Adding strictly correlated electrons to 11 sites of a square lattice

A finite lattice model has any number of electrons, at most one per site. The sites are A (0,0), B (0,1), C (4,0), D (5,0), E (3,1), F (4,1), G (5,1), H (3,2), J (4,2), K (5,2), L (4,3):

  A       C D
  B     E F G
        H J K
          L

The screened pair energy 100 exp(−r/5)/r is rounded to w = 82, 53, 34, 29, 20, 18, 17, 13, 11, 11, 9, 7, 7, 6 at squared distances r² = 1, 2, 4, 5, 8, 9, 10, 13, 16, 17, 20, 25, 26, 29. For 0 ≤ x ≤ 0.8 the mean occupations are ρ = A x, B x, C 0.2 + x, D 0.3, E 0.2, F 0.3, G 0.7, H 0.2, J 0.3, K 0.3, L 0.2. A plan is a mixture of configurations (lists of occupied sites) with these means, and V(x) is the least mean repulsion of any plan.

The pair energies are
   B  C  D  E  F  G  H  J  K  L
A 82 11  7 17 11  7 13  9  6  7
B    11  7 18 11  7 17 11  7  9
C       82 53 82 53 29 34 29 18
D          29 53 82 20 29 34 17
E             82 34 82 53 29 29
F                82 53 82 53 34
G                   29 53 82 29
H                      82 34 53
J                         82 82
K                            53

Lower bounds. For a potential u on the sites, let c be the least of repulsion minus summed u over the 2048 configurations. Averaging over a plan gives V(x) ≥ c + Σ u_i ρ_i(x), a line of slope u_A + u_B + u_C. Each u below is optimal at the stated x, and a configuration that attains c is in brackets.
1. At x = 0, u = (16, 18, 87, 87, 79, 127, 123, 69, 98, 94, 58) has c = 69 − 237 = −168 (AGJ) and Σuρ = 266.5 + 121x, so V ≥ 98.5 + 121x.
2. At x = 0.8, u = (117, 120, 215, 183, 144, 214, 190, 113, 135, 136, 91) has c = 486 − 985 = −499 (ABCDFK) and Σuρ = 446 + 452x, so V ≥ −53 + 452x.
3. Lines 1 and 2 cross at x ≈ 0.46, where u = (42, 44, 135, 112, 133, 174, 147, 101, 126, 118, 84) has c = 258 − 541 = −283 (ACEGL) and Σuρ = 352.5 + 221x, so V ≥ 69.5 + 221x.
4. Lines 1 and 3 cross at x = 0.29, where u = (27, 28, 98, 94, 92, 137, 129, 78, 107, 100, 65) has c = 167 − 361 = −194 (ACGJ) and Σuρ = 288.3 + 153x, so V ≥ 94.3 + 153x.
5. Lines 2 and 3 cross at x ≈ 0.53, where u = (106, 108, 204, 176, 133, 203, 182, 101, 126, 129, 84) has c = 271 − 722 = −451 (ABDFK) and Σuρ = 422 + 418x, so V ≥ −29 + 418x.
6. Lines 1 and 4 cross at x ≈ 0.13, where u = (23, 25, 94, 94, 86, 134, 130, 76, 105, 101, 65) has c = 69 − 258 = −189 (AGJ) and Σuρ = 285.4 + 142x, so V ≥ 96.4 + 142x.
7. Lines 3 and 4 cross at x ≈ 0.36, where u = (31, 33, 124, 104, 122, 163, 139, 93, 118, 110, 76) has c = 142 − 387 = −245 (ACGH) and Σuρ = 328.8 + 188x, so V ≥ 83.8 + 188x.
8. Lines 2 and 5 cross at x ≈ 0.71, where u = (111, 114, 209, 177, 138, 208, 184, 107, 129, 130, 85) has c = 357 − 826 = −469 (ABCFG) and Σuρ = 429.8 + 434x, so V ≥ −39.2 + 434x.
9. Lines 4 and 6 cross at x ≈ 0.19, where u = (24, 25, 95, 94, 87, 135, 130, 76, 105, 101, 65) has c = 164 − 354 = −190 (ADFK) and Σuρ = 286.1 + 144x, so V ≥ 96.1 + 144x.
10. Lines 5 and 8 cross at x ≈ 0.64, where u = (109, 112, 207, 176, 136, 206, 183, 105, 129, 130, 85) has c = 278 − 740 = −462 (ABCGJ) and Σuρ = 427 + 428x, so V ≥ −35 + 428x.

Upper bounds. At both ends, and wherever the highest line changes, a plan attains it:
x = 0: 0.3 DFK + 0.3 GJ + 0.2 CGH + 0.2 EGL costs 0.3·140 + 0.3·53 + 0.2·111 + 0.2·92 = 98.5.
Lines 1 and 6, x = 2.1/21 = 0.1: 0.3 DFK + 0.2 CGH + 0.2 EGL + 0.1 AGJ + 0.1 BGJ + 0.1 CGJ costs 0.3·140 + 0.2·111 + 0.2·92 + 0.1·69 + 0.1·71 + 0.1·140 = 110.6.
Lines 6 and 9, x = 0.3/2 = 0.15: 0.2 CGH + 0.2 EGL + 0.15 AGJ + 0.15 BDFK + 0.15 CGJ + 0.15 DFK costs 0.2·111 + 0.2·92 + 0.15·69 + 0.15·165 + 0.15·140 + 0.15·140 = 117.7.
Lines 9 and 4, x = 1.8/9 = 0.2: 0.2 BDFK + 0.2 CGH + 0.2 CGJ + 0.2 EGL + 0.1 ADFK + 0.1 AGJ costs 0.2·165 + 0.2·111 + 0.2·140 + 0.2·92 + 0.1·164 + 0.1·69 = 124.9.
Lines 4 and 7, x = 10.5/35 = 0.3: 0.3 ACGJ + 0.3 BDFK + 0.2 CGH + 0.2 EGL costs 0.3·167 + 0.3·165 + 0.2·111 + 0.2·92 = 140.2.
Lines 7 and 3, x = 14.3/33 = 13/30: 0.3 BDFK + 0.2 ACGH + 1/6 ACGJ + 2/15 BCGJ + 2/15 CEGL + 1/15 AEGL costs 0.3·165 + 0.2·142 + (1/6)·167 + (2/15)·169 + (2/15)·216 + (1/15)·123 = 2479/15.
Lines 3 and 5, x = 98.5/197 = 0.5: 0.3 BDFK + 0.2 ACEGL + 0.2 ACGH + 0.2 BCGJ + 0.1 ACGJ costs 0.3·165 + 0.2·258 + 0.2·142 + 0.2·169 + 0.1·167 = 180.
Lines 5 and 10, x = 6/10 = 0.6: 0.3 BCGJ + 0.2 ABDFK + 0.2 ACEGL + 0.2 ACGH + 0.1 BCDFK costs 0.3·169 + 0.2·271 + 0.2·258 + 0.2·142 + 0.1·369 = 221.8.
Lines 10 and 8, x = 4.2/6 = 0.7: 0.3 ABCGJ + 0.2 ACGH + 0.2 BCDFK + 0.1 ABDFK + 0.1 ACEGL + 0.1 BCEGL costs 0.3·278 + 0.2·142 + 0.2·369 + 0.1·271 + 0.1·258 + 0.1·261 = 264.6.
Lines 8 and 2, x = 13.8/18 = 23/30: 0.3 ABCGJ + 0.2 ABCFG + 0.2 ACDHK + 1/6 BCEGL + 1/15 BCDFK + 1/30 ABDFK + 1/30 ACEGL costs 0.3·278 + 0.2·357 + 0.2·265 + (1/6)·261 + (1/15)·369 + (1/30)·271 + (1/30)·258 = 4403/15.
x = 0.8: 0.3 ABCGJ + 0.2 ABCFG + 0.2 ACDHK + 0.2 BCEGL + 0.1 ABCDFK costs 0.3·278 + 0.2·357 + 0.2·265 + 0.2·261 + 0.1·486 = 308.6.
Mixing neighbouring plans attains it in between, so V is exact throughout. Its greatest sag below its end-to-end chord is 49.81, and relative to that the largest gap was 34% with 2 lines, 12% with 3 or 4, 4.5% with 5 or 6, 2.2% with 7 and 0.75% with 8 or 9.

At a kink two potentials are optimal, so their difference stops a combination of counts n from fluctuating:
x | slope | in every optimal plan
0.1 | 121 → 142 | n(ABCDEFGHJKL) = 3
0.15 | 142 → 144 | n(ACEF) = 1
0.2 | 144 → 153 | 5n(E) + 3n(ABC) + 2n(FHJ) − n(GK) = 4, and also n(ABCE) = 1
0.3 | 153 → 188 | 30n(E) + 26n(CF) + 15n(H) + 11n(JL) + 10n(DGK) + 5n(B) + 4n(A) = 51, and also n(CDE) = 1
13/30 | 188 → 221 | 11n(ABCEF) + 8n(DGHJKL) = 38
0.5 | 221 → 418 | 69n(C) + 64n(ABD) + 35n(G) + 29n(F) + 11n(K) = 168, and also n(AB) = 1
0.6 | 418 → 428 | 4n(BH) + 3n(ACEFJ) + n(GKL) = 11, and also n(ABC) = 2
0.7 | 428 → 434 | 2n(ABCEFH) + n(DG) = 7
23/30 | 434 → 452 | n(ABCDEFGHJKL) = 5
For any bias b between 221 and 418, V(x) − bx is least at x = 0.5. Of the slope's overall rise of 331, the kinks where the total number is sharp carry 21 at x = 0.1 (three electrons), 33 at x = 13/30 (four electrons) and 18 at x = 23/30 (five electrons).